13 repelling beads joined by 21 springs

Classical beads a to m move in a plane. Each of the springs ab, ai, aj, bc, bl, bm, cd, ck, de, dk, ef, ej, el, fg, fm, gh, gm, hi, hk, hl, ij has the energy r²/2, and each of the 78 pairs of beads adds 1/r, r being their distance. Springs can cross. Enclose the lowest energy E₀.

Bounds are rounded outwards (lower ones down, upper ones up), the best c down, and energies in other dimensions up. Unless stated otherwise, gaps come from the printed bounds.

For any w > 0, 1/r ≥ m(w) − wr²/2 with m = (3/2)w^(1/3), and equality at w = 1/r³. Giving each pair a weight w leaves Σ m(w) plus a quadratic form in the positions, with the matrix Ω = L − L(w), where L is the springs' graph Laplacian and L(w) that of the weights. So Ω ⪰ 0 proves E₀ ≥ Σ m(w).

Equal weights. The degrees are 3, 4, 3, 3, 4, 3, 3, 4, 3, 3, 3, 3, 3, and det(λ − L) = λ(λ − 1)²(λ − 4)⁴(λ² − 8λ + 13)³. Its lowest nonzero root, 1, must cover the eigenvalue 13w of L(w), so w = 0.07692 (rounded down) and E₀ ≥ 49.75.

Paths. There are 21, 39, 18 pairs at graph distances D = 1, 2, 3. Try w = c/D³. By Cauchy–Schwarz a pair's r² is at most D times the sum of r² along a shortest path, so it loads each spring there by c/D², shared equally among such paths. The loads, divided by c, are
ab bc bm de ef ej gh hi hk: 1 + 5/4 + 4/9 = 2.6944
bl el hl: 1 + 5/4 = 2.25
ai aj cd ck dk fg fm gm ij: 1 + 2/4 + 2/9 = 1.7222
Loads up to 1 keep Ω ⪰ 0, so c ≈ 0.3711. The unrounded c gives m ≈ 1.0780, 0.5390, 0.3593 and E₀ ≥ 50.12. Testing Ω directly allows c = 0.507, for 55.61.

Free weights. E is convex in the Gram matrix of the beads, so its minimum in 12 dimensions is easy to find, and its unrounded distances give the best w, here rounded down.
pairs | D | r | w | m | r in 2D
ab bc bm de ef ej gh hi hk | 1 | 1.585 | 0.251 | 0.9462 | 1.53–2.28
ai aj cd ck dk fg fm gm ij | 1 | 1.173 | 0.62 | 1.2791 | 0.96–1.22
bl el hl | 1 | 1.291 | 0.465 | 1.1621 | 1.01
ac am cm df dj fj gi gk ik | 2 | 2.638 | 0.0544 | 0.5684 | 2.87–3.16
ae ah bd bf bg bi bj bk ce ch dh eg ei ek em fh hj hm | 2 | 2.150 | 0.1 | 0.6962 | 1.17–3.08
al cl dl fl gl il jl kl lm | 2 | 1.952 | 0.134 | 0.7676 | 1.28–2.10
be bh eh | 2 | 1.799 | 0.171 | 0.8326 | 1.75
ad af ag ak cf cg ci cj dg di dm fi fk gj im jk jm km | 3 | 2.887 | 0.0415 | 0.5193 | 2.21–4.09
Ω has the diagonal 0.9, 1.84, 0.9, 0.9, 1.84, 0.9, 0.9, 1.84, 0.9, 0.9, 0.9, 0.399, 0.9, and exact elimination finds only the positive pivots 0.900, 1.22, 0.490, 0.694, 1.08, 0.334, 0.416, 0.09, 0.02, 0.005, 0.005, 0.004. So E₀ ≥ 59.91. Weights of 14 digits (0.02 s) give 59.96, and with the best of 150 descents in 2D,
59.96 ≤ E₀ ≤ 64.07.

Relative to the upper bound, the gap is 22% with equal weights, 22% with paths, 13% with the best c and 6.4% with free weights. The relaxed optimum spans 5 dimensions (numerically), with Σx² = 10.4, 10.4, 3.68, 3.68, 0.980 along its principal axes. The trial has Σx² = 17.2, 17.2. Of the gap, from unrounded values, 2.1% is the quadratic form Ω, and the tangents lose 97.9%, led by the rows of ae (48.9%), ad (12.7%) and ab (10.9%). The best energies found in 1D (85.01) and in 3D (61.45) obey the same bound.